Intermediate Hamiltonians for a harmonic trap with a Gaussian dimple in two dimensions

In the continuum in two dimensions, H = −½∇² + V(r) (ħ = 1, unit mass), with V(r) = r²/2 − 5e^(−2r²). Bound the lowest level E with |m| = 1 and with |m| = 2, by splitting off a solvable harmonic Hamiltonian H₀ and projecting the rest on N functions. Errors, in brackets, are relative to the kinetic energy.

Bounds are rounded outwards (lower ones down, upper ones up). Errors come from the printed numbers.

Write H = H₀ + W with W > 0. By Cauchy–Schwarz, W ≥ Σ|i⟩(B⁻¹)ᵢⱼ⟨j| for any N functions, where Bᵢⱼ = ⟨i|1/W|j⟩. Bazley takes H₀'s lowest eigenstates, so the levels are bounded below by those of an N×N matrix, but capped at the first level of H₀ that is left out. Ritz's upper bound uses ⟨i|W|j⟩ in place of B⁻¹. Integrals and eigenvalues are enclosed in interval arithmetic, and errors are measured from the middle of a validated node count's interval. The tables give that matrix's lowest eigenvalue, the cap, and the resulting bounds.

For |m| = 1, 1.1636 < E < 1.1637, with a kinetic energy near 1.73, and the next level is between 3.4113 and 3.4114, with a kinetic energy near 2.19. The base potential 0.5r² − 5.25 leaves W = 5.25 − 5e^(−2r²). H₀'s levels begin −3.25, −5/4 and 3/4, and its first two reduced radial functions are r^(3/2) e^(−r²/2) and (1 − r²/2)r^(3/2) e^(−r²/2). In the first, ⟨1/W⟩ ≈ 0.2279223, whose inverse 4.38746 replaces ⟨W⟩ = 169/36 ≈ 4.69444. For N = 2, with normalized functions, B ≈ [[0.227922, 0.0400712], [0.0400712, 0.236815]] and B⁻¹ ≈ [[4.52199, −0.765161], [−0.765161, 4.35218]].
N | matrix's lowest | cap | lower | Ritz | lower, next level
1 | 1.1375 | −5/4 | −1.25 (140%) | 1.45 (17%) | −1.25 (213%)
2 | 0.994 | 3/4 | 0.75 (24%) | 1.32 (9.0%) | 0.75 (122%)
3 | 0.986 | 2.75 | 0.98 (11%) | 1.248 (4.9%) | 2.75 (30%)
4 | 1.021 | 4.75 | 1.02 (8.3%) | 1.210 (2.7%) | 3.29 (5.5%)
6 | 1.0955 | 8.75 | 1.095 (4.0%) | 1.178 (0.83%) | 3.333 (3.6%)
The cap sets the lower bound on E at N = 1 and 2.

Lowering the base to 0.5r² − 8.2 makes W more nearly constant, but lowers the caps. In its lowest state, ⟨1/W⟩ ≈ 0.1329546, whose inverse 7.52136 replaces ⟨W⟩ = 344/45 ≈ 7.64444. For N = 2, with normalized functions, B ≈ [[0.1329546, 0.01098882], [0.01098882, 0.1340426]] and B⁻¹ ≈ [[7.57267, −0.620808], [−0.620808, 7.51121]].
N | matrix's lowest | cap | lower | Ritz | lower, next level
1 | 1.321 | −4.2 | −4.20 (310%) | 1.45 (17%) | −4.20 (348%)
2 | 1.1909 | −2.2 | −2.20 (194%) | 1.32 (9.0%) | −2.20 (256%)
3 | 1.1467 | −0.2 | −0.20 (79%) | 1.248 (4.9%) | −0.20 (165%)
4 | 1.1371 | 1.8 | 1.137 (1.5%) | 1.210 (2.7%) | 1.80 (74%)
6 | 1.1453 | 5.8 | 1.145 (1.1%) | 1.178 (0.83%) | 3.392 (0.88%)
The cap sets the lower bound on E at N = 1, 2 and 3.
The lowered base gives the better lower bound on E at N = 4 and 6.

For |m| = 2, 2.75828 < E < 2.75829, with a kinetic energy near 1.80, and the next level is between 4.68171 and 4.68172, with a kinetic energy near 2.76. With the base 0.5r² − 5.25, H₀'s levels begin −9/4, −1/4 and 7/4, and its first two reduced radial functions are r^(5/2) e^(−r²/2) and (1 − r²/3)r^(5/2) e^(−r²/2). In the first, ⟨1/W⟩ ≈ 0.1995876, whose inverse 5.01033 replaces ⟨W⟩ = 547/108 ≈ 5.06481. For N = 2, with normalized functions, B ≈ [[0.1995876, 0.01122483], [0.01122483, 0.2052897]] and B⁻¹ ≈ [[5.02579, −0.274800], [−0.274800, 4.88619]].
N | matrix's lowest | cap | lower | Ritz | lower, next level
1 | 2.76033 | −1/4 | −0.25 (167%) | 2.815 (3.2%) | −0.25 (179%)
2 | 2.7360 | 7/4 | 1.75 (56%) | 2.792 (1.9%) | 1.75 (106%)
3 | 2.7311 | 3.75 | 2.731 (1.5%) | 2.778 (1.1%) | 3.75 (34%)
4 | 2.7342 | 5.75 | 2.734 (1.3%) | 2.770 (0.65%) | 4.638 (1.6%)
6 | 2.7450 | 9.75 | 2.745 (0.74%) | 2.7621 (0.21%) | 4.650 (1.1%)
The cap sets the lower bound on E at N = 1 and 2.

Lowering the base to 0.5r² − 8.2 makes W more nearly constant, but lowers the caps. In its lowest state, ⟨1/W⟩ ≈ 0.1251843, whose inverse 7.98822 replaces ⟨W⟩ = 1082/135 ≈ 8.01481. For N = 2, with normalized functions, B ≈ [[0.1251843, 0.003858001], [0.003858001, 0.1269065]] and B⁻¹ ≈ [[7.99571, −0.243072], [−0.243072, 7.88721]].
N | matrix's lowest | cap | lower | Ritz | lower, next level
1 | 2.7882 | −3.2 | −3.20 (331%) | 2.815 (3.2%) | −3.20 (286%)
2 | 2.76497 | −1.2 | −1.20 (220%) | 2.792 (1.9%) | −1.20 (213%)
3 | 2.75583 | 0.8 | 0.80 (109%) | 2.778 (1.1%) | 0.80 (141%)
4 | 2.75311 | 2.8 | 2.7531 (0.29%) | 2.770 (0.65%) | 2.80 (68%)
6 | 2.75412 | 6.8 | 2.7541 (0.23%) | 2.7621 (0.21%) | 4.6730 (0.32%)
The cap sets the lower bound on E at N = 1, 2 and 3.
The lowered base gives the better lower bound on E at N = 4 and 6.